The magnetization curve of a spin-½ Heisenberg branched chain with four sites and two pendant spins per cell

Each cell n ∈ ℤ has spins aₙ, bₙ, cₙ and dₙ of length ½ (ħ = 1), and

H = H₀ − h Sᶻ_total, with H₀ = Σₙ [1.5 (aₙ·bₙ + bₙ·cₙ + bₙ·dₙ) + aₙ·aₙ₊₁].

Bound M, the ground state's Sᶻ per cell, for h ≥ 0.

Bounds on energies, M and h are rounded outwards (lower ones down, upper ones up). Widths come from the printed bounds.

Let e(h) be the ground-state energy per cell. At h = 2.7, the translates of

K = 0.9 a₁·b₁ + 0.6 a₂·b₂ + a₁·a₂ + 1.5 b₁·c₁ + 1.5 b₁·d₁ − 1.5 aᶻ₁ − 1.2 aᶻ₂ − 2.3 bᶻ₁ − 0.4 bᶻ₂ − 2.7 cᶻ₁ − 2.7 dᶻ₁

add up to H. The lowest sectors of K begin at −3.575 for total Sᶻ = 0 (20 states), −4.503 for 1 (15), −4.469 for 2 (6) and −4.025 for 3 (1). So e(2.7) ≥ −4.503.

Below, L ≤ e comes in the same way from clusters of up to ten spins, with the best added operator that cancels between translates. These are separate certificates, which are not printed, and L(2.7) = −4.4598 improves on the bound from K. A matrix-product state with ⟨H₀⟩ ≤ ε and magnetization m (both rounded safely) gives e ≤ U = ε − hm, rounded up. Reversing all spins shows that M ≥ 0 for h > 0. A ground state at h is a trial state at h′, so (h′ − h)M ≤ U(h) − L(h′), and the best h′ on each side gives the last column. A cluster certificate proves M = 2 for h > 3.459.

h | ε | m | U | L | proved M
0 | −2.1906 | 0 | −2.1906 | −2.244 | within ±0.56
0.3 | −2.1317 | 0.5529 | −2.2975 | −2.357 | 0.17 to 0.74
0.6 | −2.0879 | 0.6517 | −2.4789 | −2.542 | 0.40 to 0.81
0.9 | −1.9998 | 0.7675 | −2.6905 | −2.739 | 0.55 to 0.90
1.2 | −1.7551 | 1 | −2.9551 | −2.9604 | 0.72 to 1.01
1.5 | −1.7551 | 1 | −3.2551 | −3.2599 | 0.982 to 1.004
1.8 | −1.7551 | 1 | −3.5551 | −3.5598 | 0.991 to 1.006
2.1 | −1.7551 | 1 | −3.8551 | −3.8597 | 0.994 to 1.008
2.4 | −1.7551 | 1 | −4.1551 | −4.1596 | 0.995 to 1.016
2.7 | −1.7551 | 1 | −4.4551 | −4.4598 | 0.99 to 1.18
3 | −0.6982 | 1.3611 | −4.7815 | −4.809 | 1.07 to 1.70
3.3 | 0.4727 | 1.7348 | −5.2521 | −5.289 | 1.47 to 1.91
3.6 | 1.375 | 2 | −5.825 | −5.825 | 2

The trial energy −1.7551 − h exceeds L(1.2) by at most 0.0053 and L(2.7) by at most 0.0047, so 1 − 0.0053/(h − 1.2) ≤ M ≤ 1 + 0.0047/(2.7 − h) in between. For 1.575 ≤ h ≤ 2.325, this keeps M within 0.985 to 1.013, where 1 is 1/2 of saturation. The trial state at h = 1.2 has, averaged over n, ⟨aᶻₙ⟩ = 0.324, ⟨bᶻₙ⟩ = −0.181, ⟨cᶻₙ⟩ = 0.429, ⟨dᶻₙ⟩ = 0.429, ⟨aₙ·bₙ⟩ = −0.505, ⟨aₙ·aₙ₊₁⟩ = 0.040, ⟨bₙ·cₙ⟩ = −0.346 and ⟨bₙ·dₙ⟩ = −0.346.

At h = 2.1, the rows 1.2 and 2.7 give (−2.9604 + 3.8551)/0.9 ≤ M ≤ (−3.8551 + 4.4598)/0.6. That interval depends on the cluster (a run of sites in the order a₁, b₁, c₁, d₁, a₂, …) as follows. The row a₁…b₂ beats the −4.503 of K on the same cluster, because K has only simple weights and no other added operator.

best of up to three clusters of each length, by the sum of both L | L(1.2) | L(2.7) | M(2.1) | width, as a part of saturation | time
a₁…a₂ | −3.031 | −4.569 | 0.91 to 1.19 | 14% | 0.05 s
a₁…b₂ | −3.028 | −4.493 | 0.91 to 1.07 | 8.0% | 0.07 s
d₁…b₃ | −3.016 | −4.492 | 0.93 to 1.07 | 7.0% | 0.1 s
a₁…d₂ | −2.992 | −4.492 | 0.95 to 1.07 | 6.0% | 0.2 s
a₁…a₃ | −2.9611 | −4.4601 | 0.993 to 1.009 | 0.80% | 1 s
first table (up to 10 spins) | −2.9604 | −4.4598 | 0.994 to 1.008 | 0.70% | 7 s

The rounded table can't prove an exactly flat plateau, but it limits how wide one can be. A state of magnetization M has ⟨H₀⟩ ≥ L + hM for every row of the first table. To be a ground state it must lie at or below every trial energy, which is possible only between the fields listed here for chosen values of M.

M | ⟨H₀⟩ ≥ | lowest h | highest h
0 | −2.244 | 0 | (−2.1317 + 2.244)/0.5529 ≤ 0.21
1 | −1.7596 | (−1.7596 + 1.9998)/(1 − 0.7675) ≥ 1.03 | (−0.6982 + 1.7596)/(1.3611 − 1) ≤ 2.94